Band bottom of an orthorhombic array of quantum dots with space group Pmma

A particle in the infinite continuum has H = −∇²/(4π²) + V. The cell is spanned by perpendicular vectors of lengths 1, 0.8 and 1.25. With centres in fractional coordinates, V = −3 in balls of radius 0.21 centred at (1/4, 0, 1/8) and (3/4, 0, 7/8); and V = 0 elsewhere. Bound its least energy E₀.

Bounds are rounded outwards (lower ones down, upper ones up), and each term in a sum's upper bound is rounded up. Percentage widths come from the printed numbers.

The balls fill f = 2×(4π/3)×0.21³ ≈ 0.077585 of the cell. So ⟨V⟩ ≈ −0.2328, its variance is σ² ≈ 0.6441, and −3 ≤ E₀ ≤ −0.232. Wave vectors are listed in the reciprocal basis, so exp(2πi G·r) is periodic for integers G = (h, j, l), and |G|² = h² + 1.5625j² + 0.64l². The ground state is periodic, and every wave but the constant has kinetic energy t = |G|² ≥ 0.64. Temple's bound fails, since 0.64 − 3 doesn't exceed ⟨V⟩. Capping all those t at 0.64 lowers H to 0.64 + V minus 0.64 times the projector on the constant. So E is a lower bound if 0.64 + V − E is positive, with harmonic mean at least 0.64. At E = −2.422 that mean is 1/(0.077585/0.062 + 0.922415/3.062) ≈ 0.6441.

The Fourier coefficients are V(G) = V f F S, where F = 3(sin x − x cos x)/x³ at x = 2π|G| × radius, and S is the mean of exp(−2πi G·r) over the centres. Let w sum |V(G)|² over a set of equivalent G, so that by Parseval the w total σ². Among the first shells, it vanishes for (1, 0, 0), (0, 0, 2) and (1, 1, 0). Off the constant, H ≥ t − 3, so by the Schur complement any E below −2.36 with Σ w/(t − 3 − E) ≤ ⟨V⟩ − E is a lower bound. Try E = −2.384, with F and w calculated from unrounded values:

G | count | t | x | F | S | w | w/(t − 0.616) ≤
(0, 0, 1) | 2 | 0.64 | 1.06 | 0.893 | 0.707 | 0.043194 | 1.7998
(0, 1, 0) | 2 | 1.5625 | 1.65 | 0.753 | 1 | 0.06145 | 0.0650
(1, 0, 1) | 4 | 1.64 | 1.69 | 0.742 | −0.707 | 0.05967 | 0.0583
(0, 1, 1) | 4 | 2.2025 | 1.96 | 0.665 | 0.707 | 0.04798 | 0.0303
(1, 1, 1) | 8 | 3.2025 | 2.36 | 0.543 | −0.707 | 0.06382 | 0.0247

The remaining 0.368, or 57% of σ², has t ≥ 3.56 and adds at most 0.1250. The total, 2.1031, is under ⟨V⟩ − E ≥ 2.1512, so E₀ ≥ −2.384, which beats −2.422.

In real space, cut out a ball of radius 0.294 around each dot, with a free (Neumann) wall, which can only lower the energy. These don't overlap, and H ≥ 0 between them. At E = −1.378 the radial solution sin(qr)/r has q ≈ 8.002, no node, and u′/u ≈ −5.64 at r = 0.21. The outer solution, with decay rate 7.376 and no slope at the wall, has the lower value −5.65 there. Joined, they make a positive u with Hu ≥ Eu, so E₀ ≥ −1.378, which is better than −2.384.

Now keep all waves below t = Λ, and write [g] for a function's matrix in them. Schur's bound subtracts ([V²] − [V]²)/(Λ − 3 − E) from [V]. Capping the kinetic energy at Λ replaces [V] by [1/(Λ + V − E)]⁻¹ − Λ + E, since a positive g is at least [1/g]⁻¹. Either way, E is a lower bound if t plus that matrix has no eigenvalue below E.

waves | Λ | Ritz (upper) | Schur | capped | width/(⟨V⟩ − E₀) | time
1 | 0.640 | −0.23 | −2.63 | −2.43 | 397% | 11 ms
15 | 2.56 | −0.47 | −1.78 | −1.29 | 148% | 29 ms
51 | 5.56 | −0.68 | −1.02 | −0.90 | 40% | 34 ms
143 | 10.9 | −0.776 | −0.834 | −0.825 | 8.8% | 0.1 s
413 | 21.0 | −0.782 | −0.804 | −0.802 | 3.6% | 1.1 s
987 | 38.6 | −0.7868 | −0.7947 | −0.7944 | 1.4% | 8.8 s

So −0.7944 ≤ E₀ ≤ −0.7868. The table's percentages take ⟨V⟩ − E₀ as 0.554. From 143 waves on, the width falls about as Λ^−1.5. The Ritz state has kinetic energy 0.81, and 53% of its weight in the balls, which fill 7.8%.

Second-order perturbation theory has Σw/t ≈ 0.0675 + 0.0393 + 0.0364 + 0.0218 + 0.0199, plus at most 0.1034. Its energy, in [−0.522, −0.417], is provably too high.

At other strengths:

V scaled by | ⟨V⟩ | capped, one wave | E₀ from 413 waves
−1 | 0.233 | 0.041 | [0.1115, 0.1134]
0.25 | −0.058 | −0.256 | [−0.0772, −0.0766]
1 | −0.233 | −2.422 | [−0.802, −0.782]
4 | −0.931 | −11.413 | [−8.39, −8.19]